Traces of powers of H for five Pauli strings on four qubits

Each site has a spin ½ with Pauli matrices X, Y, Z, and a string is a product of these. From symmetries and four moments of the spectrum, bound the lowest eigenvalue E₀ of
  (a) H = −Z₁ + Z₁X₃ + X₁Y₄ + 2Z₂Z₃ − 2X₁X₃Y₄
  (b) H = −Z₁ + Z₁X₃ − X₁Y₄ + Z₂Z₃ + X₁X₃Y₄
  (c) H = Z₁ − Z₁X₃ + 2X₁Y₄ + 2Z₂Z₃ − X₁X₃Y₄

Bounds are rounded outwards (lower ones down, upper ones up). Percentages come from the rounded numbers as printed.

(a) Let τ be the trace divided by 16, which picks out the constant term. Then τ(H) = 0 and τ(H²) = 1 + 1 + 1 + 4 + 4 = 11. The commuting pairs give
  2(−Z₁)(Z₁X₃) = −2X₃
  2(−Z₁)(2Z₂Z₃) = −4Z₁Z₂Z₃
  2(X₁Y₄)(2Z₂Z₃) = 4X₁Z₂Z₃Y₄
  2(X₁Y₄)(−2X₁X₃Y₄) = −4X₃
so H² = 11 − 6X₃ − 4Z₁Z₂Z₃ + 4X₁Z₂Z₃Y₄. Pairing equal strings, τ(H³) = 0 and τ(H⁴) = 11² + 6² + 4² + 4² = 189.

By Samuelson's inequality, a value taken by a fraction w of a list is within √(variance·(1/w − 1)) of its mean. With w = 1/16, E₀ ≥ −√(11·15) = −√165 ≥ −12.8453. But Z₂ and X₂X₃ commute with H and anticommute with each other, so every level is at least double. Then w = 1/8 and E₀ ≥ −√77 ≥ −8.7750.

The string Y₁Y₂ anticommutes with every term, so −E₀ is a level of equal multiplicity, and E₀² fills at least 1/4 of the spectrum of H². For H², the variance is τ(H⁴) − τ(H²)². Here the mean is 11 and the variance is 189 − 121 = 68. So E₀² ≤ 11 + √(68·3) = 11 + 2√51, and E₀ ≥ −5.0283.

The best mixed state proportional to (H − b)² has as its energy the lower root of τ(H²)x² − τ(H³)x − τ(H²)². From 11x² − 121 = 0, E₀ ≤ −√11 ≤ −3.3166. To do better, take these blocks side by side (unnormalized, with Z = 1 on ↑):
  3|↑↑⟩ − 7|↑↓⟩ − 2|↓↑⟩ + 3|↓↓⟩ on sites 1 and 3, with ⟨X₁⟩ = −54/71, ⟨Z₁⟩ = 45/71, ⟨Z₃⟩ = −45/71, ⟨X₁X₃⟩ = 46/71, ⟨Z₁X₃⟩ = −30/71
  |↑⟩ on site 2, with ⟨Z₂⟩ = 1
  |↑⟩ + i|↓⟩ on site 4, with ⟨Y₄⟩ = 1
A term's mean is the product of its parts' means in the blocks. This gives ⟨H⟩ = −45/71 − 30/71 − 54/71 + 2·(−45/71) − 2·(46/71) = −311/71 ≤ −4.3802.

Hence −5.0283 ≤ E₀ ≤ −4.3802, a gap of 15% of the trial energy's depth below the spectrum's mean (at 0). Numerically (uncertified) E₀ ≈ −4.3871, so the lower bound has 99% of the slack.

(b) Here τ(H²) = 1 + 1 + 1 + 1 + 1 = 5. The commuting pairs give
  2(−Z₁)(Z₁X₃) = −2X₃
  2(−Z₁)(Z₂Z₃) = −2Z₁Z₂Z₃
  2(−X₁Y₄)(Z₂Z₃) = −2X₁Z₂Z₃Y₄
  2(−X₁Y₄)(X₁X₃Y₄) = −2X₃
so H² = 5 − 4X₃ − 2Z₁Z₂Z₃ − 2X₁Z₂Z₃Y₄. Pairing equal strings, τ(H³) = 0 and τ(H⁴) = 5² + 4² + 2² + 2² = 49.

With w = 1/16, E₀ ≥ −√(5·15) = −5√3 ≥ −8.6603. Again every level is at least double. Then w = 1/8 and E₀ ≥ −√35 ≥ −5.9161.

The string Y₁Y₂ anticommutes with every term, so E₀² fills at least 1/4 of the spectrum of H². Here the mean is 5 and the variance is 49 − 25 = 24. So E₀² ≤ 5 + √(24·3) = 5 + 6√2, and E₀ ≥ −3.6723.

From 5x² − 25 = 0, E₀ ≤ −√5 ≤ −2.2360. To do better, take these blocks side by side:
  5|↑↑⟩ + 2i|↓↓⟩ on sites 1 and 4, with ⟨Z₁⟩ = 21/29, ⟨X₁Y₄⟩ = 20/29
  |↑↑⟩ − 2|↑↓⟩ on sites 2 and 3, with ⟨X₃⟩ = −4/5, ⟨Z₂Z₃⟩ = −3/5
This gives ⟨H⟩ = −21/29 + (21/29)·(−4/5) − 20/29 − 3/5 + (20/29)·(−4/5) = −456/145 ≤ −3.1448.

Hence −3.6723 ≤ E₀ ≤ −3.1448, a gap of 17% of the trial energy's depth below the spectrum's mean (at 0). Numerically E₀ ≈ −3.1463, so the lower bound has over 99% of the slack.

(c) Here τ(H²) = 1 + 1 + 4 + 4 + 1 = 11. The commuting pairs give
  2(Z₁)(−Z₁X₃) = −2X₃
  2(Z₁)(2Z₂Z₃) = 4Z₁Z₂Z₃
  2(2X₁Y₄)(2Z₂Z₃) = 8X₁Z₂Z₃Y₄
  2(2X₁Y₄)(−X₁X₃Y₄) = −4X₃
so H² = 11 − 6X₃ + 4Z₁Z₂Z₃ + 8X₁Z₂Z₃Y₄. Pairing equal strings, τ(H³) = 0 and τ(H⁴) = 11² + 6² + 4² + 8² = 237.

With w = 1/16, E₀ ≥ −√(11·15) = −√165 ≥ −12.8453. Again every level is at least double. Then w = 1/8 and E₀ ≥ −√77 ≥ −8.7750.

The string Y₁Y₂ anticommutes with every term, so E₀² fills at least 1/4 of the spectrum of H². Here the mean is 11 and the variance is 237 − 121 = 116. So E₀² ≤ 11 + √(116·3) = 11 + 2√87, and E₀ ≥ −5.4457.

From 11x² − 121 = 0, E₀ ≤ −√11 ≤ −3.3166. To do better, take these blocks side by side:
  3i|↑↑⟩ + 5|↓↓⟩ on sites 1 and 4, with ⟨Z₁⟩ = −8/17, ⟨X₁Y₄⟩ = −15/17
  |↑↑⟩ − 3|↑↓⟩ on sites 2 and 3, with ⟨X₃⟩ = −3/5, ⟨Z₂Z₃⟩ = −4/5
This gives ⟨H⟩ = −8/17 − (−8/17)·(−3/5) + 2·(−15/17) + 2·(−4/5) − (−15/17)·(−3/5) = −79/17 ≤ −4.6470.

Hence −5.4457 ≤ E₀ ≤ −4.6470, a gap of 17% of the trial energy's depth below the spectrum's mean (at 0). Numerically E₀ ≈ −4.6659, so the lower bound has 98% of the slack.